Ground-state phase diagram of the lattice gas on the lattice of corner-sharing octahedra

The infinite lattice of corner-sharing octahedra consists of the integer points (x, y, z) with exactly one odd coordinate, with metric R² = x² + y² + z². Each site has an occupation n = 0 or 1, and H = Σ V nᵢnⱼ + Σ W nᵢnⱼnₖ − Σ μ nᵢ, counting each pair once, with couplings labelled by symmetry class. W₁ acts on every image of the equilateral triangle (1,0,0), (0,1,0), (0,0,1) (8/3 per site). W₂ acts on every image of the right triangle (−1,0,0), (1,0,0), (0,1,0) (4 per site).

class | R² | example | pairs per site
1 | 2 | (1,0,0) to (0,1,0) | 4

Bound the ground-state energy per site, E₀, for all real V₁, W₁, W₂ and μ.

With spatial averages θ = ⟨n⟩, P = ⟨nᵢnⱼ⟩ and T = ⟨nᵢnⱼnₖ⟩, the energy per site is E = −μθ + 4V₁P₁ + (8/3)W₁T₁ + 4W₂T₂. An inequality that holds in every state of a small cluster can be averaged over all the cluster's symmetry images. That makes it a linear constraint on these moments in any configuration, periodic or not. Below, a, b, c, … are the values on a cluster's sites, in order, and brackets give the classes of their pairs.

On the right triangle a (−1,0,0), b (1,0,0), c (0,1,0) [ac, bc in class 1; abc in T₂], ⟨ac(1−b) + bc(1−a)⟩ = 2P₁ − 2T₂, so L₁ = P₁ − T₂ ≥ 0.
On the sites of L₁, L₂ = ⟨c(1−a)(1−b)⟩ = θ − 2P₁ + T₂ ≥ 0.
On the equilateral triangle a (1,0,0), b (0,1,0), c (0,0,1) [all pairs in class 1; abc in T₁], ⟨a(1−b)(1−c) + b(1−a)(1−c) + c(1−a)(1−b)⟩ = 3θ − 6P₁ + 3T₁, so L₃ = θ − 2P₁ + T₁ ≥ 0.
On the sites of L₃, L₄ = ⟨(1−a)(1−b)(1−c)⟩ = 1 − 3θ + 3P₁ − T₁ ≥ 0.
On the tetrahedron a (−1,0,0), b (1,0,0), c (0,1,0), d (0,0,1) [cd in class 1; abc, abd in T₂; acd, bcd in T₁], ⟨abc(1−d) + abd(1−c) + 2cd(1−a)(1−b)⟩ = 2P₁ − 4T₁ + 2T₂, so L₅ = P₁ − 2T₁ + T₂ ≥ 0.
On a (0,−1,0), b (−1,0,0), c (1,0,0), d (0,1,0), e (0,0,1), add these lines, whose means follow the arrows:
  e → θ
  −(ae + be + ce + de) → −4P₁
  abe + ace + bde + cde → 4T₁
  ade + bce → 2T₂
Over 2⁵ states the least sum is 0, so L₆ = θ − 4P₁ + 4T₁ + 2T₂ ≥ 0.
On the sites of L₆, add:
  −(a + b + c + d) − 2e → −6θ
  2(ae + be + ce + de) → 8P₁
  −2(abe + ace + bde + cde) → −8T₁
  abc + abd + acd + bcd → 4T₂
Over 2⁵ states the least sum is −2, so L₇ = 1 − 3θ + 4P₁ − 4T₁ + 2T₂ ≥ 0.
On the sites of L₆, add:
  2e + a + b + c + d → 6θ
  −2(ab + ac + ae + bd + be + cd + ce + de) → −16P₁
  2(abe + ace + bde + cde) → 8T₁
  abc + abd + acd + bcd → 4T₂
Over 2⁵ states the least sum is 0, so L₈ = 3θ − 8P₁ + 4T₁ + 2T₂ ≥ 0.
On the regular octahedron a (0,0,−1), b (0,−1,0), c (−1,0,0), d (1,0,0), e (0,1,0), f (0,0,1), add:
  −(a + b + c + d + e + f) → −6θ
  abc + abd + ace + ade + bcf + bdf + cef + def → 8T₁
  abe + abf + acd + acf + adf + aef + bcd + bce + bde + bef + cde + cdf → 12T₂
Over 2⁶ states the least sum is −2, so L₉ = 1 − 3θ + 4T₁ + 6T₂ ≥ 0.
On the sites of L₉, add:
  −3(a + b + c + d + e + f) → −18θ
  abc + abd + ace + ade + bcf + bdf + cef + def → 8T₁
  abe + abf + acd + acf + adf + aef + bcd + bce + bde + bef + cde + cdf → 12T₂
Over 2⁶ states the least sum is −8, so L₁₀ = 4 − 9θ + 4T₁ + 6T₂ ≥ 0.
On the sites of L₉, add:
  8(a + b + c + d + e + f) → 48θ
  −10(ab + ac + ad + ae + bc + bd + bf + ce + cf + de + df + ef) → −120P₁
  7(abc + abd + ace + ade + bcf + bdf + cef + def) → 56T₁
  2(abe + abf + acd + acf + adf + aef + bcd + bce + bde + bef + cde + cdf) → 24T₂
Over 2⁶ states the least sum is 0, so L₁₁ = 6θ − 15P₁ + 7T₁ + 3T₂ ≥ 0.
On the sites of L₉, add:
  −5(a + b + c + d + e + f) → −30θ
  2(ab + ac + ad + ae + bc + bd + bf + ce + cf + de + df + ef) → 24P₁
  −(abc + abd + ace + ade + bcf + bdf + cef + def) → −8T₁
  abe + abf + acd + acf + adf + aef + bcd + bce + bde + bef + cde + cdf → 12T₂
Over 2⁶ states the least sum is −10, so L₁₂ = 5 − 15θ + 12P₁ − 4T₁ + 6T₂ ≥ 0.

These, with the obvious T₁ ≥ 0 and T₂ ≥ 0, enclose a polytope with 9 vertices. As E is linear, its least value at a vertex bounds E₀ from below.

vertex | k with Lₖ = 0 | θ | P₁ | T₁ | T₂ | E
I | 1, 2, 3, 4, 5, 7 | 1 | 1 | 1 | 1 | (12V₁ + 8W₁ + 12W₂ − 3μ)/3
II | 1, 3, 4, 6, 8, 10, 11 | 2/3 | 1/3 | 0 | 1/3 | (4V₁ + 4W₂ − 2μ)/3
III | 1, 4, 5, 7, 9, 12 | 1/3 | 0 | 0 | 0 | −μ/3
IV | 1, 2, 3, 5, 6, 8, 11 | 0 | 0 | 0 | 0 | 0
V | 2, 3, 4, 11 | 5/6 | 2/3 | 1/2 | 1/2 | (16V₁ + 8W₁ + 12W₂ − 5μ)/6
VI | 2, 4, 7, 8, 10, 11, 12 | 2/3 | 5/12 | 1/4 | 1/6 | (5V₁ + 2W₁ + 2W₂ − 2μ)/3
VII | 2, 5, 6, 7, 8, 9, 10, 12 | 1/2 | 1/4 | 1/8 | 0 | (6V₁ + 2W₁ − 3μ)/6
VIII | 4, 6, 9, 10, 12 | 1/2 | 1/6 | 0 | 1/12 | (4V₁ + 2W₂ − 3μ)/6
IX | 6, 9 | 1/3 | 1/12 | 0 | 0 | (V₁ − μ)/3

Periodic structures realize these:
I: the full lattice.
II: vacancies only where y ≡ 1 mod 2 (3-site cell, space group P4/mmm).
III: particles only where x ≡ 1 mod 2 (3-site cell, space group P4/mmm).
IV: the empty lattice.
V: vacancies only at (0,0,1), with periods (2,2,0), (2,0,2), (0,2,2) (6-site cell, space group I4/mmm).
VI: vacancies only at (0,1,0), (0,0,1), with periods (2,2,0), (2,0,2), (0,2,2) (6-site cell, space group Imma).
VII: particles only where x − y − z ≡ 1 mod 4 (6-site cell, space group R-3m).
VIII: particles only at (1,0,0), (0,0,1), (0,0,3), with periods (2,2,0), (2,0,2), (0,2,2) (6-site cell, space group Fmmm).
IX: particles only at (0,0,1), (0,1,2), with periods (2,2,0), (2,0,2), (0,2,2) (6-site cell, space group Imma).

As all 9 are realized, the bound is always exact. A realized vertex is a ground state wherever no adjacent vertex (in brackets) is lower, for example:
VII: 18V₁ + 14W₁ + 24W₂ ≥ 3μ (I), 2V₁ + 8W₂ ≥ 2W₁ + μ (II), μ ≥ 6V₁ + 2W₁ (III), 3μ ≥ 6V₁ + 2W₁ (IV), 4V₁ + 2W₁ + 4W₂ ≥ μ (VI), W₂ ≥ V₁ + W₁ (VIII), μ ≥ 4V₁ + 2W₁ (IX).
VIII: 4V₁ + 6W₂ ≥ μ (II), μ ≥ 4V₁ + 2W₂ (III), 6V₁ + 4W₁ + 2W₂ ≥ μ (VI), V₁ + W₁ ≥ W₂ (VII), μ ≥ 2V₁ + 2W₂ (IX).
IX: V₁ ≤ 0 (III), μ ≥ V₁ (IV), 4V₁ + 2W₁ ≥ μ (VII), 2V₁ + 2W₂ ≥ μ (VIII).

The last table starts from the box in which each moment has its own range, and admits the Lₖ by cluster size. It counts the region's vertices and those that a structure realizes. The searches whose results were kept took 0.3 s, with candidate clusters and inequalities already listed.

inequalities | vertices | realized | relative volume
none | 16 | 2 | 584
up to 3 sites | 6 | 4 | 3.61
up to 4 sites | 6 | 4 | 1.29
up to 5 sites | 10 | 6 | 1.03
up to 6 sites | 9 | 9 | 1.00